Gap of a valence-bond solid of spin 5/2

An infinite chain repeats the sites A, B, of spins 5/2, 5/2. H = Σhᵢ has P(5) on AB and P(2) + 3P(3) + P(4) + P(5) on BA, where P(J) projects two neighbours on total spin J. Bound the bulk gap Δ.

All bounds are rounded outwards (lower ones down, upper ones up). The percentage width comes from the printed bounds, as does the percentage after “at least”, which is rounded down.

The ground state Ω has n = 1, 4 spin-½ singlets on AB, BA, which caps J at 4, 1, and is unique by the AKLT argument. With x = Sᵢ·Sᵢ₊₁:
AB: J = 0, 1, 2, 3, 4, 5 has x = −35/4, −31/4, −23/4, −11/4, 5/4, 25/4
BA: J = 0, 1, 2, 3, 4, 5 has x = −35/4, −31/4, −23/4, −11/4, 5/4, 25/4, so h = (4x + 35)(4x + 31)(704x³ + 5104x² − 76988x + 127205)/58060800

Upper bounds. The single mode ΣuᵢSᵢᶻΩ is orthogonal to Ω. Sᵢᶻ raises a bond's total spin J by at most 1, so the bond costs K|uᵢ − uᵢ₊₁|², with K the product of the top J's probability, the mean squared matrix element and the first penalty. Correlations are ⟨SᵢᶻSⱼᶻ⟩ = (Sᵢ+1)(Sⱼ+1)/3 times −n/(n+2) for each bond between.
bond | J: probability | squared element | K | −n/(n+2)
AB | 0: 1/15, 1: 14/75, 2: 4/15, 3: 7/25, 4: 1/5 | 4 → 5: 55/108 | 11/108 | −1/3
BA | 0: 5/12, 1: 7/12 | 1 → 2: 16/9 | 28/27 | −2/3
For uᵢ = (−1)ⁱ a cell has energy 41/9 and squared norm 21, so Δ ≤ 41/189. Optimizing a plane wave that alters Ω's matrix-product tensors on 1, 2, 3 sites (13, 112, 368 parameters, 1 s) gives Δ ≤ 0.164, 0.135, 0.1330 at a phase per cell of 0. On 2 sites, waves with Sᶻ = 0, 1, 2 give 0.135, 0.135, 0.373.

On three sites the penalized spins of the two bonds overlap by 6j symbols. The lowest sectors of h₁ + h₂ with several states in which both bonds can be penalized:
sites | total spin | bond spins | overlaps | least nonzero level
ABA | 5/2 | 5 × 2,3,4,5 | [[5√55/84,5√77/252,√11/84,1/252]] | (E − 1)²(31752E³ − 158760E² + 213139E − 73656) = 0, E = 0.5379
ABA | 7/2 | 5 × 2,3,4,5 | [[5√33/42,√77/21,1/7,1/42]] | (E − 1)²(882E³ − 4410E² + 5281E − 891) = 0, E = 0.2011
ABA | 9/2 | 5 × 2,3,4,5 | [[√3003/84,√65/12,√91/28,1/12]] | 1
ABA | 11/2 | 5 × 3,4,5 | [[√182/18,√14/6,2/9]] | 1
ABA | 13/2 | 5 × 4,5 | [[√3/2,1/2]] | 1
BAB has the same least levels as ABA.
Over all sectors, listed or not, the nonzero levels are at least 0.2011 on ABA and BAB. As H² ≥ Σ(hᵢ + hᵢ₊₁)² − Σhᵢ², and h² is at most its largest weight times h, H² ≥ γH holds with γ, set by BA, equal to 0.2011 + 0.2011 − 3, which is not positive.

Lower bounds. Let εₘ be the least nonzero level of m consecutive terms with open ends. Terms more than 1 apart commute, so their products are ≥ 0, and ‖h‖ ≤ 3. Squaring the block and adding its translates, as Knabe did, then gives Δ ≥ (mεₘ − 3)/(m − 1), which no length below makes positive. More flexibly, a semidefinite program makes Σᵢⱼhᵢhⱼ/(m − |i − j|) − γΣhᵢ/m + Y⊗1 − 1⊗Y ≥ 0 on the block, where Y acts on the excited states of m − 1 terms, within each total spin. Over all translates Y cancels and only distant products are missing, so H² ≥ γH and Δ ≥ γ.
m | largest matrix | εₘ ≥ | its total spin and sites | unknowns in Y | γ | seconds
2 | 6 | 0.2011 | 7/2, ABA | 5 | fails (≈ −0.71) | 0.07
3 | 24 | 0.1837 | 1, BABA | 118 | 0.0195 | 0.4
4 | 120 | 0.1650 | 7/2, ABABA | 2701 | 0.1230 | 11

What mattered at m = 3. Each version of that inequality is limited by a worst block state (uncertified), whose products at distance 0, 1, … add up to about the best γ, in units of its energy. With Y = 0 it has 27, 46, 27% of its energy on successive terms, whereas Y forces equal shares, on average over where the block starts.
version | % of its energy in the leading parts of h | products by distance | γ
Y = 0 | AB(5): 53, BA(2): 38, BA(3): 7, BA(4): 2, the rest: <1 | 1.137, −1.410, 0.055 | none
no products beyond distance 1 | AB(5): 56, BA(2): 35, BA(3): 8, BA(4): 1, the rest: <1 | 1.166, −1.580 | none
full | AB(5): 57, BA(2): 40, BA(3): 3, the rest: <1 | 1.0621, −1.1389, 0.0964 | 0.0195

So 0.1230 ≤ Δ ≤ 0.1330, a width of 7.5% of the upper bound. The bound from the best explicit u above is too high by at least 63%.